A rotor, row by row in Fourier space

(a) A particle on a ring has H = (p − 1/4)² + V on 2π-periodic functions, with p = −i d/dθ and V = −2 cos θ − 2 cos 2θ. Enclose its lowest energy E₀.
(b) As in (a), with H = (p − 1/3)² + V.

Bounds are rounded outwards (lower ones down, upper ones up). Gaps and percentages come from the rounded numbers as printed.

(a) On e^(inθ), H has the diagonal dₙ = (n − 1/4)², with −1 at distance 1 and −1 at distance 2. For weights wₙ > 0, 2|ab| ≤ ta² + b²/t with t = wₘ/wₙ on each link shows that H ≥ E if (dₙ − E)wₙ ≥ Σ|Hₙₘ|wₘ, summed over m ≠ n, in every row. Start from w = 1 and raise the weights to the least integers that work.

For E = −7/3 the weights are 2, 5, 7, 6, 3, 2 at n = −2, …, 3:
  n = −2: (355/48)·2 = 355/24 ≥ (1 + 5) + (1 + 7) = 14
  n = −1: (187/48)·5 = 935/48 ≥ (2 + 7) + (1 + 6) = 16
  n = 0: (115/48)·7 = 805/48 ≥ (5 + 6) + (2 + 3) = 16
  n = 1: (139/48)·6 = 139/8 ≥ (7 + 3) + (5 + 2) = 17
  n = 2: (259/48)·3 = 259/16 ≥ (6 + 2) + (7 + 1) = 16
  n = 3: (475/48)·2 = 475/24 ≥ (3 + 1) + (6 + 1) = 11
Further out w = 1, the left side is at least 619/48 and the right at most 9. So E₀ ≥ −7/3 > −2.334.

For E = −33/16 the weights are 3, 8, 20, 32, 27, 13, 5, 2 at n = −3, …, 4:
  n = −3: (101/8)·3 = 303/8 ≥ (1 + 8) + (1 + 20) = 30
  n = −2: (57/8)·8 = 57 ≥ (3 + 20) + (1 + 32) = 56
  n = −1: (29/8)·20 = 145/2 ≥ (8 + 32) + (3 + 27) = 70
  n = 0: (17/8)·32 = 68 ≥ (20 + 27) + (8 + 13) = 68
  n = 1: (21/8)·27 = 567/8 ≥ (32 + 13) + (20 + 5) = 70
  n = 2: (41/8)·13 = 533/8 ≥ (27 + 5) + (32 + 2) = 66
  n = 3: (77/8)·5 = 385/8 ≥ (13 + 2) + (27 + 1) = 43
  n = 4: (129/8)·2 = 129/4 ≥ (5 + 1) + (13 + 1) = 20
Further out w = 1, the left side is at least 161/8 and the right at most 13. So E₀ ≥ −33/16 > −2.063.

The amplitudes 1, 3, 7, 12, 10, 5, 2 from n = −3 give E₀ ≤ [169/16 + 729/16 + 1225/16 + 9 + 225/4 + 1225/16 + 121/4 − 2(3 + 21 + 84 + 120 + 50 + 10) − 2(7 + 36 + 70 + 60 + 20)]/(1 + 9 + 49 + 144 + 100 + 25 + 4) = −2629/1328 < −1.979.

So −2.063 ≤ E₀ ≤ −1.979, a gap of 4.2% of the zero-point energy (2.00). Numerically (uncertified) E₀ ≈ −1.9996. On the same scale the lower bounds −2.334 and −2.063 miss it by 17% and 3.2%, and the upper by 1.0%.

(b) On e^(inθ), H has the diagonal dₙ = (n − 1/3)², with −1 at distance 1 and −1 at distance 2.

For E = −7/3 the weights are 2, 5, 8, 7, 4, 2 at n = −2, …, 3:
  n = −2: (70/9)·2 = 140/9 ≥ (1 + 5) + (1 + 8) = 15
  n = −1: (37/9)·5 = 185/9 ≥ (2 + 8) + (1 + 7) = 18
  n = 0: (22/9)·8 = 176/9 ≥ (5 + 7) + (2 + 4) = 18
  n = 1: (25/9)·7 = 175/9 ≥ (8 + 4) + (5 + 2) = 19
  n = 2: (46/9)·4 = 184/9 ≥ (7 + 2) + (8 + 1) = 18
  n = 3: (85/9)·2 = 170/9 ≥ (4 + 1) + (7 + 1) = 13
Further out w = 1, the left side is at least 121/9 and the right at most 9. So E₀ ≥ −7/3 > −2.334.

For E = −33/16 the weights are 2, 6, 15, 25, 22, 11, 4, 2 at n = −3, …, 4:
  n = −3: (1897/144)·2 = 1897/72 ≥ (1 + 6) + (1 + 15) = 23
  n = −2: (1081/144)·6 = 1081/24 ≥ (2 + 15) + (1 + 25) = 43
  n = −1: (553/144)·15 = 2765/48 ≥ (6 + 25) + (2 + 22) = 55
  n = 0: (313/144)·25 = 7825/144 ≥ (15 + 22) + (6 + 11) = 54
  n = 1: (361/144)·22 = 3971/72 ≥ (25 + 11) + (15 + 4) = 55
  n = 2: (697/144)·11 = 7667/144 ≥ (22 + 4) + (25 + 2) = 53
  n = 3: (1321/144)·4 = 1321/36 ≥ (11 + 2) + (22 + 1) = 36
  n = 4: (2233/144)·2 = 2233/72 ≥ (4 + 1) + (11 + 1) = 17
Further out w = 1, the left side is at least 3001/144 and the right at most 10. So E₀ ≥ −33/16 > −2.063.

The amplitudes 1, 3, 7, 12, 11, 5, 2 from n = −3 give E₀ ≤ [100/9 + 49 + 784/9 + 16 + 484/9 + 625/9 + 256/9 − 2(3 + 21 + 84 + 132 + 55 + 10) − 2(7 + 36 + 77 + 60 + 22)]/(1 + 9 + 49 + 144 + 121 + 25 + 4) = −6292/3177 < −1.980.

So −2.063 ≤ E₀ ≤ −1.980, a gap of 4.2% of the zero-point energy (2.00). Numerically (uncertified) E₀ ≈ −1.9994. On the same scale the lower bounds −2.334 and −2.063 miss it by 17% and 3.2%, and the upper by 0.97%.